A wire network of nine cells at flux 1/5 per square

· 1 2 3 4 ·
· 1 5 3 6 6
7 1 8 9 · ·

Equal digits mark the unit squares of one cell, and thin wires follow the cells' outlines. With f = 1/5 flux quanta per square, bound the lowest eigenvalue λ of (−i d/ds − a)², where a is the vector potential along a wire and junctions are Kirchhoff. In a superconductor, λ sets the Little–Parks shift of Tc.

Bounds are rounded outwards (lower ones down, upper ones up). Percentages come from the printed bounds.

From the picture's lower left corner, the junctions are at A(2, 3), B(3, 3), C(4, 3), D(2, 2), E(3, 2), F(4, 2), G(5, 2), H(1, 1), I(2, 1), J(3, 1), K(4, 1), L(1, 0), M(2, 0), N(3, 0). A ring of length P whose flux is δ from an integer costs at least (2πδ/P)². Share out each wire's kinetic energy among rings:

cells enclosed | wires | P | flux | level | share | share×level ≥
1 | AD AH DI HL IM LM | 8 | 3/5 | π²/100 | 1/2 | 0.0493
2 | AB AD BE DE | 4 | 1/5 | π²/100 | 1/3 | 0.0328
3 | BC BE CF EJ FK JK | 6 | 2/5 | 4π²/225 | 1/6 | 0.0292
4 | CF CG FG | 4 | 1/5 | π²/100 | 1/6 | 0.0164
5 | DE DI EJ IJ | 4 | 1/5 | π²/100 | 1/6 | 0.0164
6 | FG FK GK | 6 | 2/5 | 4π²/225 | 1/6 | 0.0292
7 | HL HL′ | 4 | 1/5 | π²/100 | 1/2 | 0.0493
8 | IJ IM JN MN | 4 | 1/5 | π²/100 | 1/3 | 0.0328
9 | JK JN KN | 4 | 1/5 | π²/100 | 1/3 | 0.0328
2, 3 | AB AD BC CF DE EJ FK JK | 8 | 3/5 | π²/100 | 1/6 | 0.0164
3, 4 | BC BE CG EJ FG FK JK | 8 | 3/5 | π²/100 | 1/6 | 0.0164
4, 6 | CF CG FK GK | 8 | 3/5 | π²/100 | 1/3 | 0.0328
8, 9 | IJ IM JK KN MN | 6 | 2/5 | 4π²/225 | 1/6 | 0.0292
1, 2, 5, 7, 8 | AB AH BE EJ HL′ JN LM MN | 12 | 7/5 | π²/225 | 1/3 | 0.0146
1, 2, 3, 5, 6, 7, 8, 9 | AB AH BC CF FG GK HL′ KN LM MN | 18 | 12/5 | 4π²/2025 | 1/6 | 0.0032

No wire's shares may exceed 1 in all, and each wire collects share×level from every ring through it. The phase θ is for later.

wire | cells beside it | ℓ | θ = 2πf∫x dy | share used | cost per probability
AB | 2 | 1 | 0 | 1 | 0.0328 + 0.0164 + 0.0146 + 0.0032 = 0.0670
AD | 1, 2 | 1 | −4π/5 | 1 | 0.0493 + 0.0328 + 0.0164 = 0.0985
AH | 1 | 3 | −4π/5 | 1 | 0.0493 + 0.0146 + 0.0032 = 0.0671
BC | 3 | 1 | 0 | 2/3 | 0.0292 + 0.0164 + 0.0164 + 0.0032 = 0.0652
BE | 2, 3 | 1 | −6π/5 | 1 | 0.0328 + 0.0292 + 0.0164 + 0.0146 = 0.0930
CF | 3, 4 | 1 | −8π/5 | 1 | 0.0292 + 0.0164 + 0.0164 + 0.0328 + 0.0032 = 0.0980
CG | 4 | 2 | −2π | 2/3 | 0.0164 + 0.0164 + 0.0328 = 0.0656
DE | 2, 5 | 1 | 0 | 2/3 | 0.0328 + 0.0164 + 0.0164 = 0.0656
DI | 1, 5 | 1 | −4π/5 | 2/3 | 0.0493 + 0.0164 = 0.0657
EJ | 3, 5 | 1 | −6π/5 | 1 | 0.0292 + 0.0164 + 0.0164 + 0.0164 + 0.0146 = 0.0930
FG | 4, 6 | 1 | 0 | 2/3 | 0.0164 + 0.0292 + 0.0164 + 0.0032 = 0.0652
FK | 3, 6 | 1 | −8π/5 | 1 | 0.0292 + 0.0292 + 0.0164 + 0.0164 + 0.0328 = 0.1240
GK | 6 | 4 | −12π/5 | 2/3 | 0.0292 + 0.0328 + 0.0032 = 0.0652
HL | 1, 7 | 1 | −2π/5 | 1 | 0.0493 + 0.0493 = 0.0986
HL′ | 7 | 3 | 0 | 1 | 0.0493 + 0.0146 + 0.0032 = 0.0671
IJ | 5, 8 | 1 | 0 | 2/3 | 0.0164 + 0.0328 + 0.0292 = 0.0784
IM | 1, 8 | 1 | −4π/5 | 1 | 0.0493 + 0.0328 + 0.0292 = 0.1113
JK | 3, 9 | 1 | 0 | 1 | 0.0292 + 0.0328 + 0.0164 + 0.0164 + 0.0292 = 0.1240
JN | 8, 9 | 1 | −6π/5 | 1 | 0.0328 + 0.0328 + 0.0146 = 0.0802
KN | 9 | 2 | −8π/5 | 2/3 | 0.0328 + 0.0292 + 0.0032 = 0.0652
LM | 1 | 1 | 0 | 1 | 0.0493 + 0.0146 + 0.0032 = 0.0671
MN | 8 | 1 | 0 | 1 | 0.0328 + 0.0292 + 0.0146 + 0.0032 = 0.0798

The cheapest wire bounds the whole, so λ ≥ 0.0652, set by BC, FG, GK and KN. From above, London's trial state has constant modulus. If its phase winds (1, 0, 1, 0, 0, 0, 0, 0, 0) times around the cells, its loop currents 2πj obey Kirchhoff's equations, with lengths as resistances and winding − flux as the source:

8j₁ − j₂ − j₅ − j₇ − j₈ = 1 − 3/5
−j₁ + 4j₂ − j₃ − j₅ = −1/5
−j₂ + 6j₃ − j₄ − j₅ − j₆ − j₉ = 1 − 2/5
−j₃ + 4j₄ − j₆ = −1/5
−j₁ − j₂ − j₃ + 4j₅ − j₈ = −1/5
−j₃ − j₄ + 6j₆ = −2/5
−j₁ + 4j₇ = −1/5
−j₁ − j₅ + 4j₈ − j₉ = −1/5
−j₃ − j₈ + 4j₉ = −1/5

Thus j ≈ (0.0217, −0.0468, 0.0527, −0.0535, −0.0616, −0.0668, −0.0446, −0.0738, −0.0553), and Σj×(right side) ≈ 0.1341. Times 4π², over the total length 31, this gives λ ≤ 0.1708. The windings (1, 0, 1, 0, 0, 1, 0, 0, 0) give the next-lowest value, 0.2360.

Solving on each wire gives an exact count. The levels below k² number Σ⌊kℓ/π⌋ plus the negative pivots of the Hermitian matrix with diagonal Σ cot kℓ and off-diagonals −Σexp(iθ)/sin kℓ.

Here every kℓ is below π, so only the pivots count.

k | pivots, A to N | count
0.3727 | 5.60, 6.33, 5.01, 5.97, 4.64, 6.03, 1.62, 3.06, 5.81, 6.91, 3.94, 2.01, 2.40, 0.0083 | 0
0.3728 | 5.60, 6.32, 5.01, 5.97, 4.64, 6.03, 1.62, 3.06, 5.81, 6.91, 3.93, 2.01, 2.39, −0.0015 | 1

The count gives 0.138905 ≤ λ ≤ 0.138980. The rings reach 47% of that upper bound, and London's exceeds it by 23%.

The three methods at this and other fields:

flux f | rings' bound, best shares | λ | London's bound | windings
1/12 | 0.0460 | 0.0874 to 0.0875 | 0.0961 | (0, 0, 0, 0, 0, 0, 0, 0, 0)
1/6 | 0.0629 | 0.130 to 0.131 | 0.161 | (1, 0, 1, 0, 0, 0, 0, 0, 0)
1/5 | 0.0697 | 0.138905 to 0.138980 | 0.171 | (1, 0, 1, 0, 0, 0, 0, 0, 0)
1/4 | 0.0766 | 0.171 to 0.172 | 0.230 | (1, 0, 1, 0, 0, 1, 0, 0, 0)
1/3 | 0.0438 | 0.209 to 0.210 | 0.300 | (1, 0, 1, 0, 0, 1, 0, 1, 0)
5/12 | 0.0560 | 0.219 to 0.220 | 0.367 | (1, 1, 1, 0, 0, 1, 0, 1, 0)
1/2 | 0.112 | 0.226 to 0.227 | 0.412 | (2, 0, 1, 0, 1, 1, 0, 0, 1)